26 free fermions in a decomino

· · A B
C D E F
G H · ·
I J · ·

A to J are unit squares. Spinless fermions fill the lowest 26 levels λₙ of the continuum −∇² in their union, which has hard walls. Bound each level and the total energy. Which level is sin πx sin πy?

Bounds are rounded outwards (lower ones down, upper ones up). Gaps and percentages come from the printed bounds.

With area 10, the Li–Yau bound on the sum is 2π×26²/10 ≥ 424.7. Cutting the region into rectangles, and freeing each side that isn't entirely wall, lowers every level. A rectangle's levels are π² times the sum of (half-waves/length)² along x and y:

piece | size | hard on | levels/π²
ABEF | 2×2 | right, bottom, top | (1/4)² + (1/2)² = 5/16; (3/4)² + (1/2)² = 13/16; (1/4)² + 1 = 17/16; (3/4)² + 1 = 25/16; (5/4)² + (1/2)² = 29/16; (1/4)² + (3/2)² = 37/16; (5/4)² + 1 = 41/16; (3/4)² + (3/2)² = 45/16; (7/4)² + (1/2)² = 53/16; (5/4)² + (3/2)² = 61/16; too high: (1/4)² + 2² = 65/16
CD | 2×1 | left, top | (1/4)² + (1/2)² = 5/16; (3/4)² + (1/2)² = 13/16; (5/4)² + (1/2)² = 29/16; (1/4)² + (3/2)² = 37/16; (3/4)² + (3/2)² = 45/16; (7/4)² + (1/2)² = 53/16; (5/4)² + (3/2)² = 61/16; too high: (7/4)² + (3/2)² = 85/16
GHIJ | 2×2 | left, right, bottom | (1/2)² + (1/4)² = 5/16; (1/2)² + (3/4)² = 13/16; 1 + (1/4)² = 17/16; 1 + (3/4)² = 25/16; (1/2)² + (5/4)² = 29/16; (3/2)² + (1/4)² = 37/16; 1 + (5/4)² = 41/16; (3/2)² + (3/4)² = 45/16; (1/2)² + (7/4)² = 53/16; (3/2)² + (5/4)² = 61/16; too high: 1 + (7/4)² = 65/16

Hard partitions raise every level:

piece | size | levels/π²
ABEF | 2×2 | (1/2)² + (1/2)² = 1/2; (1/2)² + 1 = 5/4; 1 + (1/2)² = 5/4; 1 + 1 = 2; (1/2)² + (3/2)² = 5/2; (3/2)² + (1/2)² = 5/2; 1 + (3/2)² = 13/4; (3/2)² + 1 = 13/4; (1/2)² + 2² = 17/4; 2² + (1/2)² = 17/4; too high: (3/2)² + (3/2)² = 9/2
CDGHIJ | 2×3 | (1/2)² + (1/3)² = 13/36; (1/2)² + (2/3)² = 25/36; 1 + (1/3)² = 10/9; (1/2)² + 1 = 5/4; 1 + (2/3)² = 13/9; 1 + 1 = 2; (1/2)² + (4/3)² = 73/36; (3/2)² + (1/3)² = 85/36; (3/2)² + (2/3)² = 97/36; 1 + (4/3)² = 25/9; (1/2)² + (5/3)² = 109/36; (3/2)² + 1 = 13/4; 1 + (5/3)² = 34/9; (3/2)² + (4/3)² = 145/36; 2² + (1/3)² = 37/9; (1/2)² + 2² = 17/4; too high: 2² + (2/3)² = 40/9

Crouzeix–Raviart levels μₙ on triangles of diameter at most h give 1/λₙ ≤ 1/μₙ + (0.1893h)² (Liu). This proves λ₂₉ ≥ 45.1, which lets the Lehmann–Goerisch method turn 28 piecewise polynomial Ritz functions into lower bounds. Level by level, there are four lower bounds and two upper ones:

n | ≥ cut | ≥ enclosing 4×4 box | ≥ Liu | ≥ Lehmann | ≤ Ritz | ≤ partitioned
1 | 3.08 | 1.23 | 3.46 | 3.4701 | 3.4702 | 3.57
2 | 3.08 | 3.08 | 4.67 | 4.6886 | 4.6887 | 4.94
3 | 3.08 | 3.08 | 6.59 | 6.6159 | 6.6160 | 6.86
4 | 8.01 | 4.93 | 9.66 | 9.7400 | 9.7401 | 10.97
5 | 8.01 | 6.16 | 11.19 | 11.2627 | 11.2628 | 12.34
6 | 8.01 | 6.16 | 12.24 | 12.3041 | 12.3042 | 12.34
7 | 10.48 | 8.01 | 12.27 | 12.3370 | 12.3371 | 12.34
8 | 10.48 | 8.01 | 13.57 | 13.6563 | 13.6564 | 14.26
9 | 15.42 | 10.48 | 17.04 | 17.1615 | 17.1616 | 19.74
10 | 15.42 | 10.48 | 19.60 | 19.7392 | 19.7393 | 19.74
11 | 17.88 | 11.10 | 19.79 | 19.9683 | 19.9685 | 20.02
12 | 17.88 | 12.33 | 21.52 | 21.7393 | 21.7394 | 23.31
13 | 17.88 | 12.33 | 23.16 | 23.4401 | 23.4402 | 24.68
14 | 22.82 | 15.42 | 24.21 | 24.4959 | 24.4961 | 24.68
15 | 22.82 | 15.42 | 25.31 | 25.5980 | 25.5982 | 26.60
16 | 22.82 | 16.03 | 26.79 | 27.0774 | 27.0778 | 27.42
17 | 25.29 | 16.03 | 28.90 | 29.2292 | 29.2297 | 29.89
18 | 25.29 | 17.88 | 29.36 | 29.7614 | 29.7618 | 32.08
19 | 27.75 | 17.88 | 31.18 | 31.5872 | 31.5881 | 32.08
20 | 27.75 | 19.73 | 31.71 | 32.0754 | 32.0766 | 32.08
21 | 27.75 | 20.97 | 35.39 | 35.9344 | 35.9365 | 37.29
22 | 32.69 | 20.97 | 36.24 | 36.8268 | 36.8294 | 39.76
23 | 32.69 | 22.82 | 38.36 | 39.0210 | 39.0267 | 40.58
24 | 32.69 | 22.82 | 39.81 | 40.5137 | 40.5213 | 41.95
25 | 37.62 | 24.67 | 40.53 | 41.3051 | 41.3121 | 41.95
26 | 37.62 | 24.67 | 41.14 | 41.9375 | 41.9465 | 41.95

Below, bracketing sums the cut and partitioned columns, and the finer Liu row and the last row sum theirs. The other rows are separate runs. Rows with a polynomial degree use Lehmann–Goerisch and Ritz, on meshes that are plain or graded towards the re-entrant corners. Liu's totals are compared with the last upper bound.

method | size | total ≥ | total ≤ | gap/upper | time
bracketing | 3 and 2 pieces | 514 | 634 | 19% | –
Liu, h = 0.35 | 448 edges | 510.1 | – | 17% | 0.1 s
Liu, h = 0.088 | 7552 edges | 603.6 | – | 1.3% | 1.9 s
degree 2 | 129 functions | no bound, as Ritz value 28 is 49.44 | 649.1 | – | 10 ms
degree 3 | 313 functions | 576 | 616 | 6.5% | 30 ms
degree 3, graded | 517 functions | 582 | 615 | 5.4% | 60 ms
degree 5, graded | 2081 functions | 611.486 | 611.526 | 0.0065% | 0.2 s

The function sin πx sin πy vanishes on every grid line, so 2π² = 19.739… is an exact level. Only the enclosure of λ₁₀ contains it, so it is that level, and simple. It has 10 nodal domains, which is all that Courant's theorem allows.